Borromean windows of AAABB and its parts, in Yukawa wells

Particles move in the three-dimensional continuum at zero total momentum, with H = Σkᵢpᵢ² + gΣxᵢⱼ v(rᵢⱼ), p = −i∇ and v(r) = −exp(−r)/r. Here k = ħ²/2m is 1 for A and 1/4 for B, and x is 0 for AA, 1 for AB and 0 for BB. Like particles are bosons. For AAB, ABB, AAAB, AABB and AAABB, numbered as written, bound the critical g above which H has negative spectrum. Which can be bound while none of their parts is?

Bounds are rounded outwards (lower ones down, upper ones up), which can only narrow a proved window. The table's ratios come from the printed bounds, and are also rounded outwards.

Counting nodes at zero energy shows that p² + gv first binds at g₀ ∈ [1.6798, 1.6799]. So a pair binds at g₀(kᵢ + kⱼ)/x, which is in [2.099, 2.100] for AB.
If the kinetic energy T is at least Σaᵢⱼpᵢⱼ², with each pᵢⱼ conjugate to rᵢⱼ, then H ≥ 0 for g ≤ g₀ min(a/x). The naive shares (kᵢ + kⱼ)/(number of bodies − 1) drop each pair's overall motion, and Hall and Post's (kᵢ + kⱼ)(mᵢ + mⱼ)/Σm do not. Better still, take a simplex with squared edges Dᵢⱼ, put (Dⱼₗ − Dᵢₗ)/2Dᵢⱼ of each spectator's pₗ into pᵢⱼ, match T whenever pᵢ = −pⱼ and the rest vanish, and tune D until a is nearly proportional to x. Shares and their equations are exact rationals, used unrounded, and decimals of a/x are rounded down. In the other direction, a trial state has negative energy above g = ⟨T⟩/⟨−Σxv⟩.

AAB. For AB, the naive a/x = 5/8 gives 1.049, and Hall and Post's 25/24 gives 1.749. Edges D₁₂ = 61 and D₁₃ = 34 give p₁₂ = (p₁ − p₂)/2 and p₁₃ = (p₁ − p₃)/2 − (27/68)p₂. Matching needs
a₁₂ + (3721/2312) a₁₃ = 2
(1/4) a₁₂ + (4673/4624) a₁₃ = 5/4
so T = (29/1875) p₁₂² + (2312/1875) (p₁₃² + p₂₃²). Now a/x ≥ 1.233, and nothing binds up to 2.071. A Gaussian with ⟨r²⟩ ≈ (7.28, 4.05) has ⟨T⟩ ≤ 1.376 and ⟨Σxv⟩ ≤ −0.4102, so its energy is negative from g = 3.355.

ABB. For AB, the naive a/x = 5/8 gives 1.049, and Hall and Post's 25/36 gives 1.166. Edges D₁₂ = 301 and D₂₃ = 300 give p₁₂ = (p₁ − p₂)/2 − (1/602)p₃ and p₂₃ = (p₂ − p₃)/2. Matching needs
1.2517 a₁₂ + (1/4) a₂₃ ≈ 1.25
0.4967 a₁₂ + a₂₃ ≈ 0.5
so T ≈ 0.9978 (p₁₂² + p₁₃²) + 0.004415 p₂₃². Now a/x ≥ 0.9977, and nothing binds up to 1.675. A Gaussian with ⟨r²⟩ ≈ (4.05, 4.05) has ⟨T⟩ ≤ 1.112 and ⟨Σxv⟩ ≤ −0.4102, so its energy is negative from g = 2.711.

AAAB. For AB, the naive a/x = 5/12 gives 0.699, and Hall and Post's 25/28 gives 1.499. Edges D₁₂ = 65 and D₁₄ = 36 give p₁₂ = (p₁ − p₂)/2 and p₁₄ = (p₁ − p₄)/2 − (29/72)(p₂ + p₃). Matching needs
(3/2) a₁₂ + 1.6300 a₁₄ ≈ 2
(1/2) a₁₂ + 1.0189 a₁₄ ≈ 1.25
so T ≈ 0.0004056 (p₁₂² + p₁₃² + p₂₃²) + 1.227 (p₁₄² + p₂₄² + p₃₄²). Now a/x ≥ 1.226, and nothing binds up to 2.059. A Gaussian with ⟨r²⟩ ≈ (7.31, 4.05) has ⟨T⟩ ≤ 2.046 and ⟨Σxv⟩ ≤ −0.6153, so its energy is negative from g = 3.326.

AABB. For AB, the naive a/x = 5/12 gives 0.699, and Hall and Post's 5/8 gives 1.049. Edges D₁₂ = 58, D₁₃ = 38 and D₃₄ = 29 give p₁₂ = (p₁ − p₂)/2, p₁₃ = (p₁ − p₃)/2 − (5/19)p₂ − (9/76)p₄ and p₃₄ = (p₃ − p₄)/2. Matching needs
a₁₂ + (841/361) a₁₃ = 2
(1/4) a₁₂ + (4215/2888) a₁₃ + (1/4) a₃₄ = 5/4
(841/1444) a₁₃ + a₃₄ = 1/2
so T = (8/845) p₁₂² + (722/845) (p₁₃² + p₁₄² + p₂₃² + p₂₄²) + (2/845) p₃₄². Now a/x ≥ 0.8544, and nothing binds up to 1.435. A Gaussian with ⟨r²⟩ ≈ (6.18, 4.05, 3.09) has ⟨T⟩ ≤ 1.906 and ⟨Σxv⟩ ≤ −0.8204, so its energy is negative from g = 2.324.

AAABB. For AB, the naive a/x = 5/16 gives 0.524, and Hall and Post's 25/44 gives 0.954. Edges D₁₂ = 103, D₁₄ = 65 and D₄₅ = 42 give p₁₂ = (p₁ − p₂)/2, p₁₄ = (p₁ − p₄)/2 − (19/65)(p₂ + p₃) − (23/130)p₅ and p₄₅ = (p₄ − p₅)/2. Matching needs
(3/2) a₁₂ + 2.5110 a₁₄ ≈ 2
(1/2) a₁₂ + 1.5711 a₁₄ + (1/4) a₄₅ ≈ 1.25
0.6263 a₁₄ + a₄₅ ≈ 0.5
so T ≈ 0.004884 (p₁₂² + p₁₃² + p₂₃²) + 0.7936 (p₁₄² + p₁₅² + p₂₄² + p₂₅² + p₃₄² + p₃₅²) + 0.003005 p₄₅². Now a/x ≥ 0.7935, and nothing binds up to 1.332. A Gaussian with ⟨r²⟩ ≈ (6.42, 4.05, 2.62) has ⟨T⟩ ≤ 2.655 and ⟨Σxv⟩ ≤ −1.230, so its energy is negative from g = 2.159.

Sums of correlated Gaussians (their number and time in brackets) give upper bounds. A cluster also has negative spectrum once any part of it does, which gives the better upper bound 2.100 for AAB (from AB) and 2.100 for AAAB (from AB). The last column is the critical g relative to the g at which one of the cluster's pairs first binds, so it is at most 1.
cluster | critical g ≥ | ≤, small basis | ≤, large basis | ratio
AAB | 2.071 | 2.111 (8, 0.1 s) | 2.103 (32, 1.1 s) | [0.986, 1.000]
ABB | 1.675 | 1.966 (8, 0.2 s) | 1.949 (32, 1 s) | [0.797, 0.929]
AAAB | 2.059 | 2.129 (6, 0.3 s) | 2.106 (28, 4.4 s) | [0.980, 1.000]
AABB | 1.435 | 1.784 (10, 0.3 s) | 1.771 (48, 6.6 s) | [0.683, 0.844]
AAABB | 1.332 | 1.694 (6, 0.6 s) | 1.674 (28, 18 s) | [0.634, 0.798]
For AAB no window below the pair's 2.099 is proved. ABB is bound with no bound part for 1.949 < g ≤ 2.099. For AAAB no window below the pair's 2.099 is proved. AABB has negative spectrum before any pair does, but ABB is only excluded up to 1.675, so which of them binds first is undecided. AAABB has negative spectrum before any pair does, but AABB is only excluded up to 1.435, so which of them binds first is undecided.